The ground-state spin of Fe₄Cr₂ as a square bipyramid

Sites 1, 2, 3, 6 are Fe³⁺ (s = 5/2); sites 4, 5 are Cr³⁺ (s = 3/2). H = Σ J Sᵢ·Sⱼ over 12 bonds (model values, cm⁻¹):
J = 60 on 1–6, 2–6, 3–6
J = 20 on 1–2, 2–3
J = 16 on 4–5
J = 10 on 1–4, 1–5, 2–5, 3–4, 3–5, 4–6
Without diagonalizing, which total spin from 0 to 13 has the least energy E(S)? M is the total Sᶻ.

Bounds are rounded outwards (lower ones down, upper ones up). Differences and the percentage come from the printed bounds.

Lieb–Mattis fails on the loop 1–2–5–1, with its 3 antiferromagnetic bonds. A best collinear state turns 4, 5, 6 down and frustrates 1–2, 2–3, 4–5, 4–6, for an energy −1636 + 2×323.5 = −989 and |M| = 2.

S(A) sums the spins on the sites A, and a ⊗ b → c gives the sizes of two spins and of their sum. In a coupled state Sᵢ acts as gᵢS(A) (projection theorem), with g = 1 at first. Joining A to B adds the energy K times the product S(A)·S(B), where K = Σ J gᵢgⱼ over the bonds between them:
  Align S(1,3) to 5: g = 1/2.
  Align S(5,6) to 4: g = 3/8 for s = 3/2 and 5/8 for s = 5/2.
  S(1,3) with S₄, 5 ⊗ 3/2 → 7/2: product (15.75 − 30 − 3.75)/2 = −9, K = 2×10×(1/2) = 10, energy −90; g scales by (30 − 9)/15.75 = 4/3 and −1/3.
  S(1,3,4) with S₂, 7/2 ⊗ 5/2 → 6: product (42 − 15.75 − 8.75)/2 = 8.75, K = 2×20×(2/3) = 80/3, energy 700/3; g scales by (15.75 + 8.75)/42 = 7/12 and 5/12.
  S(1,2,3,4) with S(5,6), 6 ⊗ 4 → 2: product (6 − 42 − 20)/2 = −28, K = 2×10×(3/8)×(7/18) + 2×60×(7/18)×(5/8) + 10×(3/8)×(5/12) + 60×(5/12)×(5/8) + 16×(−7/36)×(3/8) + 10×(−7/36)×(5/8) = 422/9, energy −11816/9.
So min E ≤ −90 + 700/3 − 11816/9 = −10526/9, with S = 2. A matrix-product state certifies E(3) ≤ −1180. Any sector with a lower bound above that is out.

Split H − 102M into solvable pieces, whose minima add up to a lower bound. M′ is a piece's own M:
  2 S₂·S₅ − 4M′ is least at 5/2 ⊗ 3/2 → 1: 2×(−5.25) − 4×1 = −14.5
  4 S₄·S₅ − 12M′ is least at 3/2 ⊗ 3/2 → 2: 4×(−0.75) − 12×2 = −27
  2 S₄·S₆ is least at 3/2 ⊗ 5/2 → 1: 2×(−5.25) = −10.5
  12 S₆·S(1,3) − 16M′ is least at 5/2 ⊗ 5 → 5/2: 12×(−15) − 16×(5/2) = −220
  28 S₆·S(1,2,3) is least at 5/2 ⊗ 15/2 → 5: 28×(−21.25) = −595
  2 S(1,2,5)² − 16M′ is least at spin 7/2: 2×15.75 − 16×(7/2) = −24.5; likewise S(2,3,5)²
  8 S(1,2,6)² − 33M′ is least at spin 3/2: 8×3.75 − 33×(3/2) = −19.5; likewise S(2,3,6)²
  3 S(1,4,5)² − 27M′ is least at spin 7/2: 3×15.75 − 27×(7/2) = −47.25; likewise S(3,4,5)²
  2 S(1,4,6)² − 10M′ is least at spin 3/2: 2×3.75 − 10×(3/2) = −7.5; likewise S(3,4,6)²
Bonds in several pieces get their full J: 16 + 4 = 20 on 1–2; 6 + 4 = 10 on 1–4, 1–5; 28 + 16 + 12 + 4 = 60 on 1–6; 2×4 + 2 = 10 on 2–5, 4–6; 28 + 2×16 = 60 on 2–6; 2×6 + 4 = 16 on 4–5 (and bonds equivalent by symmetry). The pieces' fields total 33 + 27 + 2×16 + 10 = 102 on 1, 3; 2×33 + 2×16 + 4 = 102 on 2; 2×27 + 12 + 2×10 = 86 on 4; 2×27 + 2×16 + 12 + 4 = 102 on 5; 2×33 + 16 + 2×10 = 102 on 6. The field missing on single spins costs at most 16×(3/2) = 24. Subtract the squares' s(s+1) terms, 687.5. The sum is −14.5 − 27 − 10.5 − 220 − 595 − 2×24.5 − 2×19.5 − 2×47.25 − 2×7.5 − 24 − 687.5 = −1776, so at M = S, E(S) ≥ −1776 + 102S. That reaches −1180 at S ≈ 5.84, and excludes S ≥ 6.

A moment bound minimizes ⟨H⟩ requiring only ⟨O†O⟩ ≥ 0 for spin polynomials O of a given degree (at degree 3, scalars and vectors on connected sites), and that S² acts as S(S+1) in the moments used. Optimality adds two facts about a sector's lowest state: ⟨[H, Sᵢ·Sⱼ×Sₖ]⟩ = 0, and ⟨[O, [H, O]]⟩ ≥ 0 for O = Σ c Sᵢ·Sⱼ. Certified bounds on E(S) (costs are for S = 3), with a dash where one wasn't run:
S | multiplets | degree 1 (11 moments, <0.1 s) ≥ | degree 2 (87, <0.1 s) ≥ | + optimality (87, <0.1 s) ≥ | + degree 3 (464, 2 s) ≥ | trial ≤
0 | 66 | −1309.9 | −1116.5 | – | – | –
1 | 186 | −1382.7 | −1157.9 | – | – | –
2 | 276 | −1410.5 | −1180.1 | −1179.3 | −1176.9 | −1176.8
3 | 324 | −1422.1 | −1182.7 | −1182.2 | −1180.1 | −1180.0
4 | 328 | −1421.4 | −1172.4 | −1172.2 | −1171.0 | −1170.9
5 | 296 | −1408.8 | −1150.3 | – | – | –
The spins not listed are already excluded.

Degree 1 removes none; degree 2 removes S = 0, 1, 4 and 5; optimality removes S = 2. E(3) is enclosed to 0.1 cm⁻¹ (0.0085% of 1180). So the ground state has S = 3, and not the collinear 2. The lowest level of another spin lies between −1176.9 + 1180 = 3.1 and −1176.8 + 1180.1 = 3.3 cm⁻¹ higher.

Uncertified mean ⟨Sᶻᵢ⟩ at M = S = 3 in the last relaxation (trial state in brackets): 1.81 (1.81) on {1,3}, 2.13 (2.13) on {2}, 0.18 (0.18) on {4}, −1.12 (−1.12) on {5}, −1.80 (−1.80) on {6}. Over all sites they add up to M, apart from rounding.